Quantum Max Cut on a pentagonal cupola

On 15 qubits, hᵢⱼ = (1 − SWAPᵢⱼ)/2 projects on a singlet. Bound the top eigenvalue λ of Σ hᵢⱼ over the 25 edges 1–2, 1–10, 1–11, 2–3, 2–11, 3–4, 3–12, 4–5, 4–12, 5–6, 5–13, 6–7, 6–13, 7–8, 7–14, 8–9, 8–14, 9–10, 9–15, 10–15, 11–12, 11–15, 12–13, 13–14, 14–15.

Bounds are rounded outwards (lower ones down, upper ones up). Percentages come from the printed bounds, and the share of λ that the matching achieves is rounded down.

Any state's score bounds λ from below. A maximum cut, {1,3,5,7,9,12,14,15} | {2,4,6,8,10,11,13}, misses 2–11, 3–12, 6–13, 7–14, 9–15, 14–15, and scores 19/2 as a product state. Singlets on the matching 1–11, 2–3, 4–12, 5–13, 6–7, 8–14, 9–15 leave 1/4 on the other edges, and score 7 + 18/4 = 11.5.

From above, a star of d edges has Σh ≤ (d+1)/2, so the positive parts of 2⟨h⟩ − 1 form a fractional matching. Its dual, yᵢ + yⱼ ≥ 1 with y = 1/2 on every vertex, gives λ ≤ (25 + 7.5)/2 = 16.25.

Squares of Hermitian operators are nonnegative, and expand by h² = h and {hᵢⱼ, hᵢₖ} = (hᵢⱼ + hᵢₖ − hⱼₖ)/2. Images are under the 10 symmetries generated by (1 2)(3 10)(4 9)(5 8)(6 7)(12 15)(13 14) and (1 3 5 7 9)(2 4 6 8 10)(11 12 13 14 15).
  (9 − 4(h₁,₂ + h₁,₁₁) − 6h₁,₁₀)² = 81 − 36(h₁,₂ + h₁,₁₁) − 48h₁,₁₀ − 12(h₂,₁₀ + h₁₀,₁₁) − 8h₂,₁₁, weight 1, 10 images
  (6 − 2(h₁,₁₁ + h₂,₁₁) − 3(h₁₁,₁₂ + h₁₁,₁₅))² = 36 − 12(h₁,₁₁ + h₂,₁₁) − 16.5(h₁₁,₁₂ + h₁₁,₁₅) − 2h₁,₂ − 3(h₁,₁₂ + h₁,₁₅ + h₂,₁₂ + h₂,₁₅) − 4.5h₁₂,₁₅, weight 3, 5 images
  (3 − 2(h₁,₂ + h₁,₁₁ + h₂,₁₁))² = 9 − 6(h₁,₂ + h₁,₁₁ + h₂,₁₁), weight 3, 5 images
The weighted sum is ≥ 0, with constant 10×81 + 5×3×36 + 5×3×9 = 1485. Dropping non-edges, each coefficient of −h should reach 98:
  1–2, 3–4, 5–6, 7–8, 9–10: 2×36 + 3×2 + 3×6 = 96, short by 2 each
  1–10, 2–3, 4–5, 6–7, 8–9: 2×48 = 96, short by 2 each
  10 edges like 1–11: 36 + 8 + 3×12 + 3×6 = 98
  11–12, 11–15, 12–13, 13–14, 14–15: 2×3×16.5 = 99
Since h ≤ 1, λ ≤ (1485 + 20)/98 < 15.3572.

Diagonalization certifies 13.5043 ≤ λ ≤ 13.5044. Measured from the lower end, the stars are 20% off and these squares 14%. At level k of a hierarchy, a semidefinite program finds the best sum of squares of degree-k polynomials in Paulis or swaps:
  Pauli level 1 (14 moments): λ ≤ 18.6589, 38% off
  swap level 1 (455 moments, 0.3 s): λ ≤ 14.3066, 5.9% off
  Pauli level 2 (455 moments, 0.9 s): λ ≤ 13.9402, 3.2% off

Uncertified ⟨h⟩ at swap level 1 (in brackets, one of several top eigenstates, symmetrized), for one edge of each symmetry class: 0.47 (0.33) on 1–2, 0.81 (0.85) on 1–10, 0.48 (0.48) on 1–11, 0.63 (0.55) on 11–12. The relaxation puts 31.861 on the 105 pairs within {1…15}, where a total spin ≥ 1/2 allows (15 − 1)(15 + 3)/8 = 31.5. That constraint alone gives 14.1889, closing 15% of the gap. Summed before rounding, the relaxation puts 3.125 on 11–12, 11–15, 12–13, 13–14, 14–15, whose top eigenvalue is ≈ 3.118. That constraint alone gains almost nothing.

Total spin 15/2 scores 0. For each lower total spin S, the top eigenvalue, and its bound from swap level 1 with ⟨hS²⟩ = S(S+1)⟨h⟩ imposed:
  S = 13/2, irrep [14,1], dimension 15 − 1 = 14: 3.112; bound 3.245
  S = 11/2, irrep [13,2], dimension 105 − 15 = 90: 5.844; bound 6.317
  S = 9/2, irrep [12,3], dimension 455 − 105 = 350: 8.058; bound 8.903
  S = 7/2, irrep [11,4], dimension 1365 − 455 = 910: 10.026; bound 10.898
  S = 5/2, irrep [10,5], dimension 3003 − 1365 = 1638: 11.651; bound 12.438
  S = 3/2, irrep [9,6], dimension 5005 − 3003 = 2002: 12.755; bound 13.536
  S = 1/2, irrep [8,7], dimension 6435 − 5005 = 1430: 13.504; bound 14.189
Only S = 1/2 and 3/2 have bounds reaching λ.

By the printed squares alone, the matching achieves 11.5/15.3572 ≥ 74.8% of λ.